Bounds on BLiH⁷⁺ (line with spacings R and 3R/2, R = 0.8 bohr) carried over from other molecules

Two electrons move in the continuum around fixed nuclei: Li, H and B lie on a line in that order, with spacings R and 3R/2, where R = 0.8. In atomic units Ĥ = h₁ + h₂ + 1/r₁₂, with h = −∇²/2 − 3/r_Li − 1/r_H − 5/r_B. Energies omit the nuclear repulsion, 3/0.8 + 5/1.2 + 15/2 ≈ 15.417. The point group is C∞v, of whose rotations about the z axis only multiples of 45° are used to sort the states. How well do certified results for other charges and sizes bound the energy E of its lowest singlet and triplet, with no new integral?

Bounds are rounded outwards (lower ones down, upper ones up), with L/κ and its weighted sum rounded down and the cost of missing charge up. Percentages come from the printed numbers.

Let another molecule have the certified lower bound L, and fit on some of these centres when enlarged κ times. Scaling gives κT − ΣZ/r + 1/r₁₂ ≥ L/κ with its charges Z, where T is the kinetic energy. From a library of solved molecules of comparable charge and size, a linear program picks some, with weights w that use no more repulsion than Ĥ has (Σw ≤ 1), and leave a share t = 1 − Σwκ ≥ 0 of T. If charges totalling z are missing once w is rounded down, they and tT are bounded like a hydrogenic atom, which costs z²/t for singlets and 5z²/(8t) for triplets. Then E is at least Σ wL/κ less that cost. Each row names a molecule, its charges and the centres that it is put on, and κ is the first two centres' distance here over that in the molecule (rounded up if irrational).

singlets of diatomics | L | κ | Z at Li | Z at H | Z at B | L/κ | w
BeLi⁵⁺ (4, 3) on B, Li | −16.063 | 2/2.5 = 0.8 | 3 | 0 | 4 | −20.079 | 0.704
NC¹¹⁺ (7, 6) on B, H | −56.939 | 1.2/1 = 1.2 | 0 | 6 | 7 | −47.450 | 0.166
N₂¹²⁺ (7, 7) on Li, B | −57.682 | 2/1.5 = 4/3 | 7 | 0 | 7 | −43.262 | 0.032
ON¹³⁺ (8, 7) on B, Li | −73.250 | 2/1 = 2 | 7 | 0 | 8 | −36.625 | 0.08
FC¹³⁺ (9, 6) on B, Li | −87.565 | 2/1 = 2 | 6 | 0 | 9 | −43.783 | 0.016
weighted sum |  | 3739/3750 | 2.992 | 0.996 | 4.986 | −27.0273 | 0.998

With z = 0.008 + 0.004 + 0.014 and t = 11/3750, E ≥ −27.0273 − 0.2305 = −27.2578.

singlets of up to three centres | L | κ | Z at Li | Z at H | Z at B | L/κ | w
BHe₂⁷⁺ (2, 2, 5) on Li, H, B | −27.411 | 0.8/0.8 = 1 | 2 | 2 | 5 | −27.411 | 0.2
BeLiH⁶⁺ (3, 1, 4) on Li, H, B | −17.419 | 0.8/1 = 0.8 | 3 | 1 | 4 | −21.774 | 0.6
OBe¹⁰⁺ (8, 4) on B, Li | −65.566 | 2/1.25 = 1.6 | 4 | 0 | 8 | −40.979 | 0.2
weighted sum |  | 1 | 3 | 1 | 5 | −26.7424 | 1

No charge is missing, so E ≥ −26.7424. From above, the library's best singlet trial function for this shape, that of BHe₂⁷⁺ (2, 2, 5) on Li, H, B, with κ = 1, has T ≤ 21.867, 1/r₁₂ ≤ 2.794 and Σ1/r ≥ 1.013 at Li, 1.707 at H and 9.326 at B, so E ≤ 21.867 + (2.794 − 3·1.013 − 1.707 − 5·9.326) ≤ −26.715.

triplets of diatomics | L | κ | Z at Li | Z at H | Z at B | L/κ | w
BeLi⁵⁺ (4, 3) on B, Li | −14.909 | 2/2.5 = 0.8 | 3 | 0 | 4 | −18.637 | 15/28
BLi⁶⁺ (5, 3) on B, Li | −19.815 | 2/2.5 = 0.8 | 3 | 0 | 5 | −24.769 | 5/28
C₂¹⁰⁺ (6, 6) on Li, B | −43.352 | 2/1.5 = 4/3 | 6 | 0 | 6 | −32.514 | 3/28
N₂¹²⁺ (7, 7) on H, B | −65.329 | 1.2/0.8 = 1.5 | 0 | 7 | 7 | −43.553 | 1/7
FC¹³⁺ (9, 6) on B, Li | −72.637 | 2/1 = 2 | 6 | 0 | 9 | −36.319 | 1/28
weighted sum |  | 1 | 3 | 1 | 5 | −25.4098 | 1

No charge is missing, so E ≥ −25.4098.

triplets of up to three centres | L | κ | Z at Li | Z at H | Z at B | L/κ | w
BeHeH⁵⁺ (2, 1, 4) on Li, H, B | −13.878 | 0.8/1 = 0.8 | 2 | 1 | 4 | −17.348 | 1/6
BeHe₂⁶⁺ (2, 2, 4) on Li, H, B | −16.186 | 0.8/1 = 0.8 | 2 | 2 | 4 | −20.233 | 1/6
BeLiH⁶⁺ (3, 1, 4) on Li, H, B | −16.636 | 0.8/1 = 0.8 | 3 | 1 | 4 | −20.795 | 0.5
NeB¹³⁺ (10, 5) on B, Li | −76.907 | 2/1 = 2 | 5 | 0 | 10 | −38.454 | 1/6
weighted sum |  | 1 | 3 | 1 | 5 | −23.0700 | 1

No charge is missing, so E ≥ −23.0700. From above, the library's best triplet trial function for this shape, that of LiHeH⁴⁺ (2, 1, 3) on Li, H, B, with κ = 0.64, has T ≤ 6.411, 1/r₁₂ ≤ 0.361 and Σ1/r ≥ 2.189 at Li, 1.538 at H and 3.354 at B, so E ≤ 6.411/0.64² + (0.361 − 3·2.189 − 1.538 − 5·3.354)/0.64 ≤ −22.651.

Solving this system directly shows the losses. In brackets is each bound's distance from the direct upper bound, relative to the ionization energy (the ion's ground energy, from a separate trial function, less this level's upper bound: −14.842 + 26.721 = 11.879 for ¹Σ⁺, −14.842 + 22.742 = 7.900 for ³Σ⁺):

spin | direct enclosure | direct, without electron repulsion | carried lower bounds | carried upper bound
singlet | [−26.7219339, −26.7218980] | −29.688 (25%) | −27.2578 (4.5%), −26.7424 (0.17%) | −26.715 (0.058%)
triplet | [−22.7422191, −22.7421275] | −23.320 (7.3%) | −25.4098 (34%), −23.0700 (4.2%) | −22.651 (1.2%)

The carried bounds alone put the triplet at least 3.6450 above the singlet.